Weighted clusters for the SU(3) Heisenberg model on the pendant-spin hexaboride net, J = (1, 1, 1)

SU(3) spins, each with three colours, sit on the infinite hexaboride net with one extra site hanging from every site. Its 3D cell has twelve sites (A1 to A6, B1 to B6), and A5(1,0,0) is A5 shifted by (1,0,0) cells. Each cell's 21 bonds form three symmetry classes:
class 1, J₁ = 1: A1–A2, A1–A3, A1–A4, A1–A6, A2–A3, A2–A4, A2–A5, A3–A5, A3–A6, A4–A5, A4–A6, A5–A6 (making octahedra)
class 2, J₂ = 1: A1–A5(1,0,0), A2–A6(0,−1,0), A3–A4(0,0,−1) (making dimers)
class 3, J₃ = 1: A1–B1, A2–B2, A3–B6, A4–B5, A5–B4, A6–B3 (to the pendant sites, making dimers)
H = Σ J Pᵢⱼ counts each bond once. Pᵢⱼ swaps two sites' colours. Bound the ground-state energy per site, e.

Bounds are rounded outwards (lower ones down, upper ones up), and a tiny safety margin can shift even round values. Unless stated otherwise, gaps and percentages come from the printed numbers.

Let p₁, p₂, p₃ be the means of ⟨P⟩ over each class. Then e = p₁ + 0.25 p₂ + 0.5 p₃. The contents of Young diagrams with at most three rows show p₃ ≥ −1 on a bond and 4p₁ + p₂ + p₃ ≥ −2 on a six-arm star (A1, A2, A3, A4, A6, B1, A5(1,0,0)). Multiplying by 0.25 and 0.25 and summing gives e ≥ −0.7500.

Any state bounds e from above. These repeat a unit along the given cell vectors, perhaps with commuting or disjoint gates on top, so that interval arithmetic can evaluate them on the infinite lattice.
optimized unit | repeated by | e ≤
24 unentangled spins | (1,1,0) (1,0,1) (0,1,1) | 10⁻⁶
two 10-site and four 1-site clusters | (1,1,0) (1,0,1) (0,1,1) | −0.4007
two 10-site and four 1-site clusters joined by six 3-site gates | (1,0,0) (0,1,1) (0,1,−1) | −0.4561

For Anderson's cluster bound, spread one cell's total couplings, 12 for p₁, 3 for p₂ and 6 for p₃, over the matching terms in a cluster, to make an operator W. Averaged over its symmetry copies, ⟨W⟩ = 12e in the ground state, so e ≥ λ/12 for its lowest eigenvalue λ. The weights can be tuned, and other terms added with weights that cancel over equivalent places, since neither changes that average. These are five of 30 clusters tried with tuned weights, each the best trade-off of bound and simplicity in its size range, except IV, picked as a weaker contrast:
I, a class-2 bond with four of its ten neighbours: A1, A5(1,0,0), B1, A2, A3, A4
II, A1 with its six neighbours and one further site: A1, A5(1,0,0), B1, B4(1,0,0), A2, A3, A4, A6
III, A1 with its six neighbours and two further sites: A1, A2, A3, A4, A6, A5, A5(1,0,0), B1, B4(1,0,0)
IV, A1 with five of its six neighbours and three further sites: A1, A2, A3, A4, A6, A5, A5(1,0,0), B4(1,0,0), A1(−1,0,0)
V, B1 with its one neighbour and nine further sites: B1, A1, A2, A3, A4, A6, A5, A5(1,0,0), B4(1,0,0), B4, A1(−1,0,0)

The table has certified lower bounds on e, with the number of free weights in brackets. The gap is from a row's best bound to the best trial state's energy, relative to 1.0394, that state's depth below the infinite-temperature energy 7/12.
cluster | sites | bonds by class | equal weights | tuned weights | added pair terms | added three-site terms | gap | seconds
I | 6 | 5+1+1 | −0.9501 | −0.7576 (2) | −0.7473 (4) | −0.7283 (8) | 26% | 0.3
II | 8 | 8+1+2 | −0.8232 | −0.6559 (2) | −0.6440 (3) | −0.6435 (6) | 18% | 0.5
III | 9 | 12+1+2 | −0.8735 | −0.6559 (3) | −0.6322 (5) | −0.6232 (11) | 16% | 1
IV | 9 | 12+2+1 | −0.9981 | −0.9651 (3) | −0.9626 (6) | −0.9562 (16) | 48% | 2
V | 11 | 12+2+3 | −0.7668 | −0.6505 (5) | −0.6171 (13) | not run | 15% | 9
On V, tuned weights close 37% of the gap from −0.7668 and added pair terms 11%. The 8 sites of II beat the 9 of IV by 0.3127.

Number the sites of V from 1 to 11. Each row's terms share its weight evenly.
for | terms | equal weight | mean in a ground state of that W | tuned weight
p₁ | 2–3, 2–4, 2–5, 2–6 | 4 | −0.234 | 7.21
p₁ | 3–4, 3–5, 4–6, 5–6 | 4 | −0.500 | 1.27
p₁ | 3–7, 4–7, 5–7, 6–7 | 4 | −0.024 | 3.52
p₂ | 2–8 | 1.5 | −0.242 | 2.21
p₂ | 7–11 | 1.5 | −0.737 | 0.79
p₃ | 1–2 | 2 | −0.580 | 3.66
p₃ | 7–10 | 2 | −0.810 | 1.61
p₃ | 8–9 | 2 | −0.962 | 0.73
Equal weights let p₁ be −0.500 on 3–4 but −0.024 on the equivalent 3–7. Tuning gives these two terms the weights 0.32 and 0.88, and both means become −0.179 in a mixture of the tuned W's lowest states. For the Young diagrams [4,4,3], [5,4,2], [5,3,3], [6,3,2], [7,2,2], W's lowest levels are −7.8059, −7.8057, −7.7099, −7.7016, −6.6792, and no other sector goes below the least of them. With these rounded weights, interval Cholesky factorization proves W ≥ −7.8060, so e ≥ −0.6505.

That optimum still tells apart operators that the lattice makes equivalent. Added terms equalize the sets (a) and (b) in turn, each the best of up to four tried, using three of the eight further free weights.
set | added terms | mean just before its turn | weight
(a) | P on 2–7 | 0.616 | −0.718
(a) | P on 3–6, 4–5 | 1.000 | 0.718
(b) | P on 1–8 | −0.301 | −0.197
(b) | P on 2–9 | 0.533 | 0.343
(b) | P on 10–11 | −0.667 | −0.146
The eight earlier weights are now 5.953, 1.436, 4.611, 1.696, 1.304, 3.362, 2.586, 0.052. With this rounding, W ≥ −7.4086, so e ≥ −0.6174, a gain of 0.0331. With unrounded weights, the two steps bring 53% and 47% of the gain. The table's −0.6171 comes from a separate certificate, with all 13 free weights tuned to seven decimals.

The best lower bound is the table's entry for V with added pair terms, whose certificate isn't printed. So −0.6171 ≤ e ≤ −0.4561, which is 0.4561 to 0.6171 below the unentangled state's 0.
uncertified mean | optimum of cluster V | best trial state | difference × coefficient in e
p₁ | −0.2161 | −0.2517 | −0.0356
p₂ | −0.2294 | 0.1366 | 0.0915
p₃ | −0.6873 | −0.4772 | 0.1051
The last column adds up to 0.1610, which is cluster V's gap.

Retuning cluster II, without added terms, at other values of J₂ gives these bounds, beside its uncertified means:
J₂ | e ≥ | p₁ | p₂ | p₃
0.25 | −0.6358 | −0.24 | 0.09 | −0.81
0.5 | −0.6351 | −0.22 | −0.06 | −0.81
0.75 | −0.6423 | −0.21 | −0.17 | −0.79
1.25 | −0.6752 | −0.19 | −0.35 | −0.75
1.5 | −0.6998 | −0.17 | −0.43 | −0.73
2 | −0.7630 | −0.14 | −0.62 | −0.62
Used as a trial state at another J₂, the original ground state has energy e + (0.25 p₂)(J₂ − 1), which can't be below that row's bound. Since e ≤ −0.4561, J₂ = 0.25 gives p₂ ≤ (−0.6358 + 0.4561)/(−0.1875) ≤ 0.959.